Bottom of the lowest band, from local energies, in a one-dimensional lattice without a centre of inversion

A particle in the infinite continuum has H = −∇² + V, where

V = 0.8 C₁ − 0.6 C₂ − 0.5 C₃ + 0.2 C₄
C₁ = cos x
C₂ = sin x
C₃ = cos 2x
C₄ = sin 2x

Here x is the position times the lattice's wave number b, and energies are in units of ħ²b²/2m. Bound the least energy E₀, which is measured from V's mean.

Bounds are rounded outwards (lower ones down, upper ones up). Percentages come from the printed numbers.

Term by term V ≥ −(0.8×1 + 0.6×1 + 0.5×1 + 0.2×1) = −2.1, and subdividing the cell proves V ≥ v = −1.47. To improve on E₀ ≥ −1.47, write H = (∇ + ∇S)†·(∇ + ∇S) + ε, with S real and periodic. Here ε = V + ∇²S − |∇S|² is the local energy of exp(−S). The first term is nonnegative and annihilates exp(−S), so min ε ≤ E₀ ≤ max ε (Barta).

Build S from C₁, C₂, C₃ and C₄. Each symmetrized wave C below has −∇²C = tC, so its coefficient in ∇Cᵢ·∇Cⱼ is that in CᵢCⱼ times (tᵢ + tⱼ − t)/2.

wave | t | size at most
C₁ | 1 | 1
C₂ | 1 | 1
C₃ | 4 | 1
C₄ | 4 | 1
C₅ = cos 3x | 9 | 1
C₆ = sin 3x | 9 | 1
C₇ = cos 4x | 16 | 1
C₈ = sin 4x | 16 | 1

C₁² = 1/2 + (1/2) C₃, so |∇C₁|² = 1/2 − (1/2) C₃
C₁C₂ = (1/2) C₄, so ∇C₁·∇C₂ = −(1/2) C₄
C₁C₃ = (1/2) C₁ + (1/2) C₅, so ∇C₁·∇C₃ = C₁ − C₅
C₁C₄ = (1/2) C₂ + (1/2) C₆, so ∇C₁·∇C₄ = C₂ − C₆
C₂² = 1/2 − (1/2) C₃, so |∇C₂|² = 1/2 + (1/2) C₃
C₂C₃ = −(1/2) C₂ + (1/2) C₆, so ∇C₂·∇C₃ = −C₂ − C₆
C₂C₄ = (1/2) C₁ − (1/2) C₅, so ∇C₂·∇C₄ = C₁ + C₅
C₃² = 1/2 + (1/2) C₇, so |∇C₃|² = 2 − 2 C₇
C₃C₄ = (1/2) C₈, so ∇C₃·∇C₄ = −2 C₈
C₄² = 1/2 − (1/2) C₇, so |∇C₄|² = 2 + 2 C₇

For S = s₁C₁ + s₂C₂ + s₃C₃ + s₄C₄, ε has mean −0.5 s₁² − 0.5 s₂² − 2 s₃² − 2 s₄², and its terms include C₁ times 0.8 − s₁ − 2 s₁s₃ − 2 s₂s₄, C₂ times −0.6 − s₂ − 2 s₁s₄ + 2 s₂s₃, C₃ times −0.5 − 4 s₃ + 0.5 s₁² − 0.5 s₂² and C₄ times 0.2 − 4 s₄ + s₁s₂.

The coefficients 0.8, −0.6, −0.125 and 0.05 would make ∇²S cancel V. Tuned for a term-by-term estimate, S = 0.86 C₁ − 0.42 C₂ − 0.054 C₃ − 0.035 C₄ gives
ε = −0.466282 + 0.00348 C₁ − 0.07444 C₂ − 0.0024 C₃ − 0.0212 C₄ − 0.12228 C₅ − 0.01484 C₆ + 0.003382 C₇ + 0.00756 C₈.
The waves add up to at most 0.2496 in size, so E₀ ≥ −0.716.

Tuned for the true minimum, S = 0.78 C₁ − 0.38 C₂ − 0.039 C₃ − 0.004 C₄ gives
ε = −0.379474 + 0.0778 C₁ − 0.18412 C₂ − 0.112 C₃ − 0.0804 C₄ − 0.06388 C₅ + 0.0234 C₆ + 0.00301 C₇ + 0.000624 C₈.
Subdivision proves −0.519 ≤ ε ≤ 0.03 everywhere.

Since min ε is concave in S, it can be maximized numerically, and then proved by subdivision. The listed waves join S in order of their terms' sizes in the last ε above. The shortfall is measured from the upper end of −0.4809930 ≤ E₀ ≤ −0.4809929, which Ritz's method and a Schur complement give in 55 fully symmetric functions (the ground state is positive, so it has that symmetry).

waves in S | rounded coefficients of C₁, C₂, C₃, C₄ | E₀ ≥ | relative shortfall | time
C₁, C₂, C₃ and C₄ | 0.78, −0.38, −0.038, −0.003 | −0.517 | 7.5% | 20 ms
+ C₅, C₆ | 0.81, −0.44, −0.052, −0.023 | −0.4901 | 1.9% | 22 ms
+ C₇, C₈ | 0.84, −0.46, −0.055, −0.036 | −0.4837 | 0.56% | 44 ms
+ 8 more from the previous row's ε | 0.85, −0.47, −0.055, −0.043 | −0.481023 | 0.0063% | 91 ms

Second-order perturbation theory gives −0.8²×(1/2)/1 − 0.6²×(1/2)/1 − 0.5²×(1/2)/4 − 0.2²×(1/2)/4 ≈ −0.5363, which is provably too low, by about 11% of |E₀|.

Scale V by λ, and compare the first row's bound and relative shortfall with those of the Schur complement on the 5 functions of least t, which lowers λV among the rest to a floor proved afresh for each λ. Barta's bounds use the unrounded coefficients.

λ | E₀ at most | floor of λV | rounded coefficients in S | Barta | Schur
0.25 | −0.0346475 | −0.368 | 0.21, −0.14, −0.026, 0.006 | −0.0474 (37%) | −0.0346487 (0.0035%)
1 | −0.4809929 | −1.47 | 0.78, −0.38, −0.038, −0.003 | −0.517 (7.5%) | −0.48171 (0.15%)
4 | −3.631 | −5.88 | 2.1, −0.88, −0.03, −0.04 | −3.649 (0.50%) | −3.75 (3.3%)
16 | −18.792 | −23.6 | 4.6, −1.8, −0.02, −0.10 | −18.804 (0.064%) | −22.7 (21%)

Barta's bound is the higher only at λ = 4 and 16.